A particle in a convex hexagon

The vertices are A(1, 0), B(4, 0), C(5, 2), D(2, 3), E(0, 2) and F(0, 1). Bound the lowest eigenvalue λ of the continuum −∇² with hard walls.

Bounds are rounded outwards (lower ones down, upper ones up), and mean energies are rounded up. Gaps and errors come from the printed bounds.

Each side has a linear function d that vanishes on it, and a point's distance from it is d/|∇d|.

side | function | length | value at (2, 3/2) | length/distance
AB | d₁ = y | 3 | 3/2 | 2
BC | d₂ = y + 8 − 2x | √5 | 11/2 | 10/11
CD | d₃ = 11 − x − 3y | √10 | 9/2 | 20/9
DE | d₄ = x + 4 − 2y | √5 | 3 | 5/3
EF | d₅ = x | 1 | 2 | 1/2
FA | d₆ = x + y − 1 | √2 | 5/2 | 4/5

The area is S = 11, the perimeter P = 13.049, and the last column adds up to Q = 8.0980. As 5d₁ + d₃ + d₄ = 15, the inradius is R ≤ 15/(5 + √10 + √5) ≤ 1.443. With j = 2.4048255… the first zero of J₀, the classical inequalities for convex regions give:

name | inequality | bound
Hersch | λ ≥ (π/2R)² | 1.184
Makai | λ ≥ (πP/4S)² | 0.8680
Faber–Krahn | λ ≥ πj²/S | 1.651
Pólya–Szegő | λ ≤ j²Q/2S | 2.129
Pólya | λ ≤ (πP/2S)² | 3.473

Next, |∇ψ|² = (1/2)(∂yψ)² + (1/22)(2∂xψ + 3∂yψ)² + (1/11)(3∂xψ − ∂yψ)². The longest chords in these directions are 3×(0, 1) (between D and (2, 0)), (10/11)×(2, 3) (between A and (31/11, 30/11)) and (10/7)×(3, −1) (between E and (30/7, 4/7)). On a chord t×v, the squared derivative along v costs at least π²/t², so λ ≥ π²(1/18 + 11/200 + 49/1100) ≥ 1.530.

Barta's bound is the infimum of −∇²φ/φ for a positive φ. With φ = d₁^0.55 d₂^0.7 d₃^0.65 d₄^0.3 d₅^0.65 d₆^0.3 that ratio is

0.2475/d₁² + 1.05/d₂² + 2.275/d₃² + 1.05/d₄² + 0.2275/d₅² + 0.42/d₆² − 0.77/(d₁d₂) + 2.145/(d₁d₃) + 0.66/(d₁d₄) − 0.33/(d₁d₆) + 0.91/(d₂d₃) + 1.68/(d₂d₄) + 1.82/(d₂d₅) + 0.42/(d₂d₆) − 1.95/(d₃d₄) + 0.845/(d₃d₅) + 1.56/(d₃d₆) − 0.39/(d₄d₅) + 0.18/(d₄d₆) − 0.39/(d₅d₆).

Exact Bernstein coefficients on 7 triangles show it to be at least 1.06. At (2.1, 1.3), where d = (1.3, 5.1, 5, 3.5, 2.1, 2.4), it is 1.065. This bound is below Faber–Krahn's.

Crouzeix–Raviart elements prove λ₂ ≥ 3.65, so Temple's bound is mean − variance/(3.65 − mean). The trial states are d₁d₂d₃d₄d₅d₆ times a polynomial. The mean energy and variance below belong to the polynomial that is best for Temple, and Rayleigh's upper bound has its own.

degree | terms | mean | variance | Temple | Rayleigh | gap/Rayleigh | time
0 | 1 | 2.191 | 1.387 | 1.240 | 2.191 | 43% | 9 ms
1 | 3 | 2.010 | 0.787 | 1.530 | 1.966 | 22% | 10 ms
2 | 6 | 2.285 | 0.8013 | 1.697 | 1.937 | 12% | 10 ms
4 | 15 | 2.272 | 0.697 | 1.766 | 1.917 | 7.9% | 10 ms
6 | 28 | 2.268 | 0.638 | 1.806 | 1.911 | 5.5% | 20 ms
8 | 45 | 2.263 | 0.600 | 1.830 | 1.9093 | 4.2% | 40 ms

Lehmann–Goerisch with 621 quintic finite-element functions gives 1.908254 ≤ λ ≤ 1.908261. Measured from the latter, Temple's error at degree 8 is about 75 times Rayleigh's. At F, with 135.0°, ψ grows as r^1.33, but these polynomials as r².